Energy bounds for the spin-½ Heisenberg–XX chain with Fibonacci bonds

An infinite chain has spins Sₙ of length ½ (ħ = 1). A bond of type A adds Sₙ·Sₙ₊₁ to H, and one of type B adds 0.75 (SˣₙSˣₙ₊₁ + SʸₙSʸₙ₊₁). The letters are those of the infinite word that A → AB, B → A generates. Bound the ground-state energy per site, e.

Bounds are rounded outwards (lower ones down, upper ones up). Gaps come from the printed bounds.

The word begins ABAABABAABAABABAABABAABA. The letter counts transform by [[1, 1], [1, 0]], with leading eigenvalue (1 + √5)/2, so A and B have frequencies (−1 + √5)/2 and (3 − √5)/2. Counting longer words in the substituted ones gives theirs likewise. Share each term equally among the windows of three spins that hold it. H is the sum of the windows' operators, so e is at least the mean of their lowest levels.

bonds | frequency | operator | lowest level
AA | −2 + √5 | 0.5 S₁·S₂ + 0.5 S₂·S₃ | −0.5
AB | (3 − √5)/2 | 0.5 S₁·S₂ + 0.375 (Sˣ₂Sˣ₃ + Sʸ₂Sʸ₃) | −0.4100
BA | (3 − √5)/2 | 0.375 (Sˣ₁Sˣ₂ + Sʸ₁Sʸ₂) + 0.5 S₂·S₃ | −0.4100

So e ≥ −0.4313.

On four spins equal shares give −0.4478. Shares may depend on the word, if they still add up along the chain. These optimized and rounded ones do better:

bonds | frequency | operator | lowest level
AAB | −2 + √5 | 0.4 S₁·S₂ + 0.6 S₂·S₃ + 0.35 (Sˣ₃Sˣ₄ + Sʸ₃Sʸ₄) | −0.6186
ABA | (3 − √5)/2 | 0 | 0
BAA | −2 + √5 | 0.4 (Sˣ₁Sˣ₂ + Sʸ₁Sʸ₂) + 0.6 S₂·S₃ + 0.4 S₃·S₄ | −0.6365
BAB | (7 − 3√5)/2 | 0.4 (Sˣ₁Sˣ₂ + Sʸ₁Sʸ₂) + S₂·S₃ + 0.35 (Sˣ₃Sˣ₄ + Sʸ₃Sʸ₄) | −0.8200

So e ≥ −0.4160.

On five spins equal shares give −0.4137. These optimized and rounded ones do better:

bonds | frequency | operator | lowest level
AABA | −2 + √5 | 0.3 S₁·S₂ + 0.45 S₂·S₃ + 0.3 (Sˣ₃Sˣ₄ + Sʸ₃Sʸ₄) + 0.1 S₄·S₅ | −0.5020
ABAA | −2 + √5 | 0.1 S₁·S₂ + 0.35 (Sˣ₂Sˣ₃ + Sʸ₂Sʸ₃) + 0.45 S₃·S₄ + 0.3 S₄·S₅ | −0.5164
ABAB | (7 − 3√5)/2 | 0.1 S₁·S₂ + 0.25 (Sˣ₂Sˣ₃ + Sʸ₂Sʸ₃) + 0.4 S₃·S₄ + 0.15 (Sˣ₄Sˣ₅ + Sʸ₄Sʸ₅) | −0.3999
BAAB | −2 + √5 | 0.05 (Sˣ₁Sˣ₂ + Sʸ₁Sʸ₂) + 0.15 S₂·S₃ + 0.15 S₃·S₄ + 0.05 (Sˣ₄Sˣ₅ + Sʸ₄Sʸ₅) | −0.1756
BABA | (7 − 3√5)/2 | 0.15 (Sˣ₁Sˣ₂ + Sʸ₁Sʸ₂) + 0.4 S₂·S₃ + 0.2 (Sˣ₃Sˣ₄ + Sʸ₃Sʸ₄) + 0.1 S₄·S₅ | −0.3935

So e ≥ −0.3977.

From above, cut the chain into blocks in symmetrized ground states, so that cut bonds average to zero. For example, open blocks have ground energies −0.750 for A, −0.375 for B, −1.288 for AAB, −1.535 for ABA and −1.019 for BAB. Optimized cuts give e ≤ −0.320 for blocks of up to 2 spins, −0.352 for 4, −0.367 for 6, −0.371 for 8, −0.372 for 10, −0.374 for 12 and −0.375 for 14. With up to six, the main blocks are AABAA (54% of the spins), ABAA (28%) and A (18%). After 15 substitutions A and B become blocks of 1597 and 987 spins that tile the chain with the frequencies of A and B. On them, matrix-product states of bond dimension 16 have energies of at most −606.47 and −374.55, so the mean energy over the mean length gives e ≤ −0.3796.

In the optimized lower bounds below, each window may pass to the next any operator on their common spins, which can beat the shares printed above. A gap is the distance to −0.3796, as a fraction of |e| ≈ 0.3796.

spins | words | equal shares | gap | optimized | gap | time
3 | 3 | −0.4313 | 14% | −0.4313 | 14% | 0.1 s
4 | 4 | −0.4478 | 18% | −0.416 | 9.6% | 0.3 s
5 | 5 | −0.4137 | 9.0% | −0.397 | 4.6% | 0.5 s
6 | 6 | −0.419 | 10% | −0.3894 | 2.6% | 1 s
7 | 7 | −0.405 | 6.7% | −0.3862 | 1.7% | 9 s

Hence −0.3862 ≤ e ≤ −0.3796. The lower bound comes from the optimized windows of seven spins in this table, by a separate certificate that is not printed.